A moment bootstrap for the attractive Hubbard model on a chain with triangles and four sites per cell at n = 3/2

Spin-½ electrons move on an infinite one-dimensional lattice with sites A, B, C and D in each cell. Each cell's bonds, with the far end's cell offset in brackets, are of four types:
  α: A–C
  β: A–D, C–D
  γ: B–D
  δ: B–B(1)
Coordination numbers are 2 for A and C, and 3 for B and D.

  H = −Σ_bonds t T_ij + Σ_sites U d_i,

with T_ij = Σ_σ (c†_iσ c_jσ + h.c.), n_i = n_i↑ + n_i↓ and d_i = n_i↑ n_i↓. Here t = 1 and U = −4. There are n = 3/2 electrons per site, or 6 per cell, and e is the ground-state energy per site. Which families of operators raise the lower bound on e most?

Bounds on e are rounded outwards (lower ones down, upper ones up). Gaps and percentages come from the rounded bounds.

For any operators O_a, the matrix ⟨O_a† O_b⟩ is positive semidefinite. The expectation values (moments) of a ground state averaged over the symmetries of H obey this. So the least energy of all symmetric moments that do, and that have the given density, is a lower bound, which a sum of squares certifies. Sites are named by position, so B1 is site B of cell 1. The equations of motion
  [c↑(A0), H] = −4 n↓(A0) c↑(A0) − [c↑(C0) + c↑(D0)],
  [c↑(B1), H] = −[c↑(B0) + c↑(D1) + c↑(B2)] − 4 n↓(B1) c↑(B1),
  [c↑(D0), H] = −[c↑(A0) + c↑(B0) + c↑(C0)] − 4 n↓(D0) c↑(D0)
suggest which O to try.

Positive density matrices on single bonds, kept throughout, give e ≥ −3.87068. At that optimum the amplitudes g = ⟨c†_i↑ c_j↑⟩ around site B have Σg² = 0.302² + 2 × 0.331² ≈ 0.310, above Pauli's limit ⟨n↑⟩(1 − ⟨n↑⟩) = 0.621 × 0.379 ≈ 0.235. Operators are taken from windows: those of radius 0 to 3, counted in bonds, around the site D0 hold 1, 4, 6 and 10 sites. Taking as O every c_i and c†_i in the largest window gives −3.67140. That optimum has Σg² = 0.243² + 2 × 0.265² ≈ 0.199. The site is empty, spin up, spin down or doubly occupied with probabilities 0.334, 0.0525, 0.0525 and 0.561, for which Cauchy–Schwarz allows 0.0525(√0.334 + √0.561)² ≈ 0.092, so no state has these moments. Adding b_iσ = (2n_i,−σ − 1)c_iσ gives −3.47432. With windows of radius 0, 1, 2 and 3 this bound is −3.87068, −3.73386, −3.50247 and −3.47432.

Upper bounds come from trial states. Uncorrelated sites, filled at random so as to minimize just the on-site terms, have energy −3. A BCS state (on-site pair amplitudes up to 0.39) gives e ≤ −3.37050. Matrix-product states of bond dimension 16, 40 and 100 give e ≤ −3.40734, −3.41099 and −3.41122. A gap is the distance from a lower bound to −3.41122, relative to the energy −3 + 3.41122 = 0.41122 gained over the uncorrelated sites.

Each round now tries every remaining family and keeps the best. One-site operators fill the window of radius 3, and the others that of radius 2, which has 6 bonds. Here a pair i, j is a bond; a triple i, j, k is any three connected sites; l is two bonds from i; ñ_i = n_i − 1; S is the spin. Adjoints and all spin components are included. The 4-site ρ is the density matrix of the sites A0 B0 C0 D0 and B0 B1 D1 B2. A ground state also has ⟨[H, O]⟩ = 0, which is tried for number-conserving O of low degree whose equation needs no new moments. Each entry is the rise of the rounded lower bound, in percent of the distance 0.06310 from −3.47432 to the upper bound, and 0 stands for anything under 0.05.
family | new moments at first | round 1 | round 2 | round 3 | round 4 | round 5 | round 6
{n_i, n_i², S_i, c†_i c_j} | 131 | 13.4 | 10.2 | 1.2 | 0 | 0.2 | 0.1
{c_i c_i, c_i c_j} | 45 | 0 | 0 | 0 | 0 | 0.1 | 0.2
ñ_i c_j | 88 | 30.8 | 7.8 | 3.6 | 2.9 | 2.4 | 2.3
S_i c_j | 97 | 27.4 | 6.8 | 3.1 | 3.2 | 3.0 | kept
c†_i c_j c_j | 89 | 15.9 | 19.2 | kept | kept | kept | kept
S_i S_j | 15 | 0 | 0 | 0 | 0 | 0 | 0
S_i b_j | 97 | 11.4 | 6.8 | 1.7 | 1.4 | 1.0 | 1.2
c†_i c_j c_k | 332 | 7.7 | 12.3 | 7.6 | kept | kept | kept
ñ_i c_l | 81 | 2.6 | 6.2 | 2.0 | 0.9 | 1.0 | 1.1
4-site ρ | 977 | 38.6 | kept | kept | kept | kept | kept
⟨[H, O]⟩ = 0 | 0 | 3.3 | 14.6 | 5.3 | 4.5 | kept | kept
Once 4-site ρ is in, the gain from ⟨[H, O]⟩ = 0 grows from 3.3% to 14.6%. Most of what ñ_i c_j offered in round 1 is also supplied by 4-site ρ. Most of what S_i c_j offered in round 1 is also supplied by 4-site ρ.

In the ladder each row adds to those above it. The last columns are some uncertified means at one optimum. Sums and limits use their unrounded values.
added | moments | largest matrix | seconds for this solve alone | lower bound | gap | d_i on A and C | d_i on D | T_ij on α | T_ij on β | T_ij on δ | Σg² | its Cauchy–Schwarz limit
bonds only | 42 | 4 | <0.1 | −3.87068 | 112% | 0.775 | 0.601 | 0.622 | 0.816 | 1.324 | 0.310 | 0.153
c_i | 54 | 10 | <0.1 | −3.67140 | 63% | 0.823 | 0.662 | 0.357 | 0.412 | 1.058 | 0.199 | 0.092
b_i | 85 | 20 | <0.1 | −3.47432 | 15% | 0.842 | 0.537 | 0.111 | 0.497 | 0.785 | 0.133 | 0.163
4-site ρ | 1062 | 36 | 2 | −3.44994 | 9.4% | 0.854 | 0.515 | 0.088 | 0.473 | 0.782 | 0.136 | 0.168
c†_i c_j c_j | 1106 | 36 | 4 | −3.43781 | 6.5% | 0.868 | 0.499 | 0.059 | 0.472 | 0.775 | 0.133 | 0.170
c†_i c_j c_k | 1329 | 68 | 5 | −3.43302 | 5.3% | 0.868 | 0.502 | 0.062 | 0.462 | 0.783 | 0.133 | 0.170
⟨[H, O]⟩ = 0 | 1329 | 68 | 5 | −3.43016 | 4.6% | 0.877 | 0.478 | 0.042 | 0.473 | 0.766 | 0.131 | 0.172
S_i c_j | 1428 | 80 | 7 | −3.42825 | 4.1% | 0.876 | 0.474 | 0.044 | 0.476 | 0.753 | 0.129 | 0.171
ñ_i c_j | 1518 | 92 | 8 | −3.42681 | 3.8% | 0.873 | 0.472 | 0.048 | 0.480 | 0.742 | 0.127 | 0.170
all the others at once | 1864 | 114 | 13 | −3.42583 | 3.6% | 0.873 | 0.470 | 0.047 | 0.481 | 0.737 | 0.125 | 0.170
A spin with three neighbours has Σ_j S_i·S_j ≥ −1.25. In the row 'c_i', site B holds a spin with probability 0.105, which allows −0.131, yet the sum is −0.236. The later rows respect this to 0.01 at that site.

From the bound −3.42681 after round 6, leaving out c_i costs 0.01223; c†_i c_j c_j costs 0.00340; b_i costs 0.00335; ⟨[H, O]⟩ = 0 costs 0.00274; c†_i c_j c_k costs 0.00256; S_i c_j costs 0.00184; 4-site ρ costs 0.00155; ñ_i c_j costs 0.00144.

The gap 0.01461 of the best bound splits among the terms of H by the difference of their uncertified means:
term | coefficient per site | mean in the bound | in the best trial state | part of the gap
d_i on A and C | −2 | 0.87282 | 0.88209 | −0.01854
d_i on B | −1 | 0.53348 | 0.57793 | −0.04445
d_i on D | −1 | 0.47012 | 0.40480 | 0.06532
T_ij on α bonds | −0.25 | 0.04745 | 0.00299 | 0.01112
T_ij on β bonds | −0.5 | 0.48108 | 0.52707 | −0.02300
T_ij on γ bonds | −0.25 | 0.96005 | 1.02761 | −0.01689
T_ij on δ bonds | −0.25 | 0.73666 | 0.57256 | 0.04103
These approximate parts add up to 0.01459.

Result: −3.42583 ≤ e ≤ −3.41122, a gap of 3.6%. The best mean-field energy found, −3.37050, is too high by 0.04072 to 0.05533.